Completing the square for a sextic potential in three dimensions

(a) A particle in three dimensions has H = −∇² + V with V = r⁶/4 − r⁴/4 − r² (ħ²/2m = 1). E₀ is its lowest energy with angular momentum ℓ = 2. Bound E₀ from below by factorizing H, and from above by a trial state.
(b) As in (a), with V = r⁶/4 − r⁴ − r².
(c) As in (a), with V = r⁶/4 − 2r⁴ − r².

Bounds are rounded outwards (lower ones down, upper ones up). Gaps, and the percentages by which bounds miss, come from the rounded numbers as printed.

(a) Writing ψ = r²Yf(r), with Y a spherical harmonic, makes f a radial function in 7 dimensions, with ∇²f = f″ + 6f′/r and weight r⁶.

For real W(r), integrating ‖f′ + Wf‖² by parts gives H = A†A + U, with A = d/dr + W and U = V + div W − W², where div W = W′ + 6W/r (it is enough to treat f that vanish near r = 0). As A†A ≥ 0, E₀ ≥ inf U, and a number lies under U if the difference can be written with no negative term.

With W = ar, U = r⁶/4 − r⁴/4 − (a² + 1)r² + 7a, and inf U is largest near a = 1.46. For W = 3r/2,
  div W = 21/2 and W² = 9r²/4
  U = r⁶/4 − r⁴/4 − 13r²/4 + 21/2
  U − 14/3 = r⁶/4 − r⁴/4 − 13r²/4 + 35/6 = (1/4)r²(r² − 5/2)² + (r² − 77/32)² + 133/3072 ≥ 0
so E₀ ≥ 14/3 > 4.66.

Upper bound. The mean energy of any trial state is at least E₀. The state f = e^(−ar²/2) has ⟨rⁿ⁺²⟩/⟨rⁿ⟩ = (n + 7)/(2a), and kinetic energy 7a/2. So ⟨H⟩ = 7a/2 + 693/(32a³) − 63/(16a²) − 7/(2a), which has a minimum near a = 1.83, and a = 2 gives E₀ ≤ 7 + 693/256 − 63/64 − 7/4 = 1785/256 < 6.98.

A more flexible state does better. Take f = (1 + 2r²)φ with φ = e^(−5r²/4), so that f′/φ = 3r/2 − 5r³. Averaging over the normalized φ², ⟨rⁿ⁺²⟩/⟨rⁿ⟩ = (n + 7)/5, so ⟨r²⟩ = 7/5, ⟨r⁴⟩ = 63/25, ⟨r⁶⟩ = 693/125 and ⟨r¹⁰⟩ = 27027/625. Then
  norm = ⟨4r⁴ + 4r² + 1⟩ = 252/25 + 28/5 + 1 = 417/25
  kinetic = ⟨25r⁶ − 15r⁴ + 9r²/4⟩ = 693/5 − 189/5 + 63/20 = 2079/20
  potential = ⟨r¹⁰ − 19r⁶/4 − 17r⁴/4 − r²⟩ = 27027/625 − 13167/500 − 1071/100 − 7/5 = 5999/1250
and E₀ ≤ (2079/20 + 5999/1250)/(417/25) < 6.52.

So 4.66 ≤ E₀ ≤ 6.52, a gap of 24% of the height above the bottom of the well (7.65). Numerically (uncertified) E₀ ≈ 6.430. On the same scale the lower bound misses it by 23%, and the upper bounds 6.98 and 6.52 by 7.2% and 1.2%. In the numerical state, ⟨A†A⟩ makes up 19% of E₀ − 14/3 and ⟨U − 14/3⟩ the other 81%.

(b) With W = ar³, U = (1/4 − a²)r⁶ − r⁴ + (9a − 1)r², and inf U is largest near a = 0.266. For W = r³/3,
  div W = 3r² and W² = r⁶/9
  U = 5r⁶/36 − r⁴ + 2r²
  U = (1/8)r²(r² − 4)² + r⁶/72 ≥ 0
so E₀ ≥ 0.

With W = br³ + a/r, U = (1/4 − b²)r⁶ − r⁴ + (−2ab + 9b − 1)r² + (5a − a²)/r², and inf U is largest near a = 0.0134 and b = 0.345. For W = r³/3 + 1/(75r),
  div W = 3r² + 1/(15r²) and W² = r⁶/9 + 2r²/225 + 1/(5625r²)
  U = 5r⁶/36 − r⁴ + 448r²/225 + 374/(5625r²)
  r²(U − 2/3) = 5r⁸/36 − r⁶ + 448r⁴/225 − 2r²/3 + 374/5625 = (5/36)(r⁴ − 18r²/5 + 2/3)² + 4r⁴/675 + 241/50625 ≥ 0
so E₀ ≥ 2/3 > 0.66.

Upper bound. Take f = φ = r² e^(−r²), so that f′/φ = 2/r − 2r. Averaging over the normalized φ², ⟨rⁿ⁺²⟩/⟨rⁿ⟩ = (n + 11)/4, so ⟨1/r²⟩ = 4/9, ⟨r²⟩ = 11/4, ⟨r⁴⟩ = 143/16 and ⟨r⁶⟩ = 2145/64. Then
  kinetic = ⟨4r² − 8 + 4/r²⟩ = 11 − 8 + 16/9 = 43/9
  potential = ⟨r⁶/4 − r⁴ − r²⟩ = 2145/256 − 143/16 − 11/4 = −847/256
and E₀ ≤ 43/9 − 847/256 = 3385/2304 < 1.47.

So 0.66 ≤ E₀ ≤ 1.47, a gap of 13% of the height above the bottom of the well (6.41). Numerically (uncertified) E₀ ≈ 1.150. On the same scale the lower bounds 0.00 and 0.66 miss it by 18% and 7.6%, and the upper by 5.0%. In the numerical state, and for the last W, ⟨A†A⟩ makes up 8% of E₀ − 2/3 and ⟨U − 2/3⟩ the other 92%.

(c) With W = ar³, U = (1/4 − a²)r⁶ − 2r⁴ + (9a − 1)r², and inf U is largest near a = 0.138. For W = r³/6,
  div W = 3r²/2 and W² = r⁶/36
  U = 2r⁶/9 − 2r⁴ + r²/2
  U + 169/8 = 2r⁶/9 − 2r⁴ + r²/2 + 169/8 = (r² − 6)²(2r²/9 + 1/6) + (1/2)(r² − 11/2)² ≥ 0
so E₀ ≥ −169/8 > −21.13.

With W = br³ + ar, U = (1/4 − b²)r⁶ − (2ab + 2)r⁴ + (−a² + 9b − 1)r² + 7a, and inf U is largest near a = −2.07 and b = 0.500. For W = r³/2 − 31r/15,
  div W = 9r²/2 − 217/15 and W² = r⁶/4 − 31r⁴/15 + 961r²/225
  U = r⁴/15 − 347r²/450 − 217/15
  U + 167/10 = r⁴/15 − 347r²/450 + 67/30 = (1/15)(r² − 347/60)² + 191/54000 ≥ 0
so E₀ ≥ −167/10 = −16.7.

Upper bound. Take f = φ = r¹⁴ e^(−7r²/4), so that f′/φ = 14/r − 7r/2. Averaging over the normalized φ², ⟨rⁿ⁺²⟩/⟨rⁿ⟩ = (n + 35)/7, so ⟨1/r²⟩ = 7/33, ⟨r²⟩ = 5, ⟨r⁴⟩ = 185/7 and ⟨r⁶⟩ = 7215/49. Then
  kinetic = ⟨49r²/4 − 98 + 196/r²⟩ = 245/4 − 98 + 1372/33 = 637/132
  potential = ⟨r⁶/4 − 2r⁴ − r²⟩ = 7215/196 − 370/7 − 5 = −4125/196
and E₀ ≤ 637/132 − 4125/196 = −26228/1617 < −16.22.

So −16.70 ≤ E₀ ≤ −16.22, a gap of 6.1% of the height above the bottom of the well (7.85). Numerically (uncertified) E₀ ≈ −16.565. On the same scale the lower bounds −21.13 and −16.70 miss it by 58% and 1.7%, and the upper by 4.4%. In the numerical state, and for the last W, ⟨A†A⟩ makes up 1% of E₀ + 167/10 and ⟨U + 167/10⟩ the other 99%.